A lower bound from overlapping impurity models for a 15-site piece of the square lattice in the attractive Hubbard model

The sites, with one orbital each, lie on a square grid:

     1   2   3   4
     5       6   7   8   9
10  11  12  13      14  15

The 17 nearest-neighbour bonds are 1–2–3–4, 6–7–8–9, 10–11–12–13, 14–15, 1–5, 3–6, 4–7, 5–11, 6–13, 8–14 and 9–15. The Hamiltonian is H = −t Σ hᵢⱼ + U Σ nᵢ↑nᵢ↓, where hᵢⱼ = Σσ (c†ᵢσ cⱼσ + h.c.) hops along a bond. Here t = 1 and U = −2, so energies are in units of t.

We bound E₀, the lowest energy of this finite lattice model with 13 electrons, by writing H as small impurity models plus free electrons.

Bounds are rounded outwards (lower ones down, upper ones up, after a tiny safety margin that can shift even round values). Gaps and their percentages come from the printed numbers.

The one-electron levels are ±2.485, ±2.065, ±1.839, ±1.464, ±0.872, ±0.525 and 0 (three times), so 13 free electrons leave an open shell, with one in the three orbitals at 0. The best determinant found gives −24.518 and a matrix-product state of bond dimension 320 gives E₀ ≤ −25.316. The difference, 0.798, serves as the correlation energy.

Let P be the spin-summed density matrix of free electrons at a temperature τ. For τ = 0.3, the best of seven tried for single sites, the chemical potential is −0.27 and the occupations, each rounded from its full value, are over 1.99, 1.99 (×2), 1.96, 1.76, 1.40, 0.57 (×3), 0.13, 0.04, 0.01 and under 0.01 (×3). In P, site i is tied to just one other orbital, its bath fᵢ ∝ Σ Pᵢⱼcⱼ over j ≠ i. Since −2n↑n↓ = −(n − 1)² − (n − 1), we take from H, for each site, the two-orbital piece −(nᵢ − 1)² − vΣσ(c†ᵢσfᵢσ + h.c.) + a(nᵢ − 1) + b(Σσ f†ᵢσfᵢσ − 1), with fᵢ normalized. What remains has no interaction, and the lowest energies of all the parts add up to a lower bound, although the fᵢ overlap. A piece's lowest energy is taken over all electron numbers. Below, fᵢ is row i of 100P, rounded and without its smallest entries, for the first of the equivalent sites; v, a and b are tuned; and the slack is the piece's mean in the symmetry-averaged trial state less its bound.

sites | fᵢ ∝ | v | a | b | energy ≥ | slack
1 | 63c₅ + 60c₂ − 16c₁₀ − 12c₄ − 8c₁₂ + 7c₃ + 5c₈ − 4c₆ − 4c₇ + 4c₁₁ − 4c₁₃ − 3c₁₅ | 0.37 | −0.03 | −0.02 | −1.3933 | 0.086
2 | 60c₁ + 57c₃ − 19c₇ + 11c₅ − 9c₁₁ − 6c₈ + 5c₄ − 5c₁₀ − 5c₁₂ + 5c₁₅ + 4c₆ − 4c₁₃ + 3c₉ + 3c₁₄ | 0.37 | −0.18 | −0.21 | −1.3949 | 0.136
3 | 57c₂ + 50c₄ + 38c₆ − 17c₈ − 12c₅ + 9c₁₅ + 7c₁ + 7c₇ + 7c₁₀ − 5c₁₂ − 3c₁₁ + 3c₁₃ | 0.31 | −0.06 | −0.05 | −1.2968 | 0.116
4 | 50c₃ + 50c₇ − 21c₁₃ − 12c₁ + 11c₆ + 7c₁₁ − 7c₁₂ + 6c₈ − 6c₉ + 6c₁₀ − 6c₁₄ − 6c₁₅ + 5c₂ | 0.26 | −0.08 | −0.12 | −1.2274 | 0.120
5 | 63c₁ + 49c₁₁ − 12c₃ + 11c₂ + 9c₁₀ + 8c₇ − 8c₁₃ + 6c₁₂ − 5c₆ + 4c₈ − 3c₁₅ | 0.33 | −0.13 | −0.17 | −1.3319 | 0.135
6 | 58c₁₃ + 40c₇ + 38c₃ + 12c₁₂ + 11c₄ − 9c₁₁ − 5c₅ − 5c₁₀ − 4c₁ + 4c₂ − 4c₉ − 4c₁₄ + 3c₈ − 3c₁₅ | 0.41 | −0.18 | −0.25 | −1.4684 | 0.117
7 | 54c₈ + 50c₄ + 40c₆ − 22c₁₅ − 19c₂ − 9c₁₂ + 8c₅ + 7c₃ − 4c₁ | 0.4 | 0.22 | 0.23 | −1.4501 | 0.100
8 | 54c₇ + 43c₉ + 43c₁₄ − 17c₃ + 13c₁₅ − 6c₂ + 6c₄ − 6c₁₃ + 5c₁ + 4c₅ + 3c₆ − 3c₁₂ | 0.38 | −0.18 | −0.24 | −1.4201 | 0.154
9, 14 | 54c₁₅ + 43c₈ + 21c₁₄ − 6c₄ − 4c₆ + 3c₂ | 0.3 | −0.1 | −0.16 | −1.2912 | 0.089
10 | 64c₁₁ − 16c₁ − 16c₁₃ + 9c₅ + 9c₁₂ + 7c₃ + 6c₄ − 5c₂ − 5c₆ | 0.24 | −0.07 | −0.1 | −1.1971 | 0.079
11 | 64c₁₀ + 49c₅ + 48c₁₂ − 9c₂ − 9c₆ + 7c₄ + 4c₁ + 4c₁₃ − 3c₃ | 0.52 | 0.01 | 0.02 | −1.6541 | 0.072
12 | 64c₁₃ + 48c₁₁ + 12c₆ − 9c₇ + 9c₁₀ − 8c₁ − 7c₄ + 6c₅ − 5c₂ − 5c₃ − 3c₈ + 3c₁₅ | 0.4 | −0.19 | −0.24 | −1.4477 | 0.104
13 | 64c₁₂ + 58c₆ − 21c₄ − 16c₁₀ − 8c₅ − 6c₈ − 4c₁ − 4c₂ + 4c₁₁ + 4c₁₅ + 3c₃ | 0.45 | 0.15 | 0.16 | −1.5298 | 0.059
15 | 54c₉ + 54c₁₄ − 22c₇ + 13c₈ + 9c₃ − 6c₄ + 5c₂ + 4c₁₃ − 3c₁ − 3c₅ − 3c₆ + 3c₁₂ | 0.28 | −0.1 | −0.12 | −1.2521 | 0.138

The 15 pieces add up to at least −20.6461. H's one-body matrix less theirs has eigenvalues e = −1.354, −0.769, −0.543, −0.296, −0.067, −0.063, −0.062, −0.060, −0.059, 0.041, 0.157, 0.826, 1.201, 1.606 and 1.894, and the remainder is Σ e(n − 1) over those orbitals, plus (U/2)(13 − 15) = 2. With 13 electrons Σ e(n − 1) is at least −8.699, so E₀ ≥ 2 − 8.699 − 20.6461 = −27.3451. The 15 pieces' slacks add up to 1.594, which is 79% of the 2.0291 between this and the upper bound.

With P unrounded, τ sets how far the baths reach. A piece can also be a bond with its baths (orthogonalized to it and each other), any one-body terms and tuned shares of U. Each bound is found and verified in about 0.3 s for sites and 1.6 s for bonds, and gaps are shares of the correlation energy.

τ | neighbours' share of Σ Pᵢⱼ², i ≠ j | E₀ ≥ from 15 sites | gap | E₀ ≥ from 17 bonds | gap
0.1 | 82% | −27.529 | 277% | −26.684 | 171%
0.2 | 87% | −27.397 | 261% | −26.625 | 164%
0.3 | 90% | −27.339 | 254% | −26.520 | 151%
0.5 | 95% | −27.376 | 258% | −26.358 | 131%
0.7 | 97% | −27.463 | 269% | −26.319 | 126%
1 | 99% | −27.616 | 288% | −26.350 | 130%
2 | 99.7% | −27.777 | 308% | −26.433 | 140%

Without baths, the bounds and gaps are −31.500 (775%) for sites, −29.768 (558%) for bonds, −28.148 (355%) for triples and −26.882 (196%) for connected sets of four. At best, −26.319 ≤ E₀ ≤ −25.316. At other U, the best of those temperatures give:

U | best determinant | E₀ ≤ | τ | E₀ ≥ from sites | gap | τ | E₀ ≥ from bonds | gap
−0.5 | −19.953 | −20.011 | 0.1 | −20.367 | 614% | 0.1 | −20.243 | 400%
−1 | −21.426 | −21.652 | 0.1 | −22.527 | 387% | 0.1 | −22.196 | 241%
−4 | −32.463 | −34.025 | 1 | −37.401 | 216% | 1 | −35.656 | 104%
−8 | −53.098 | −54.830 | 2 | −59.411 | 264% | 2 | −57.784 | 171%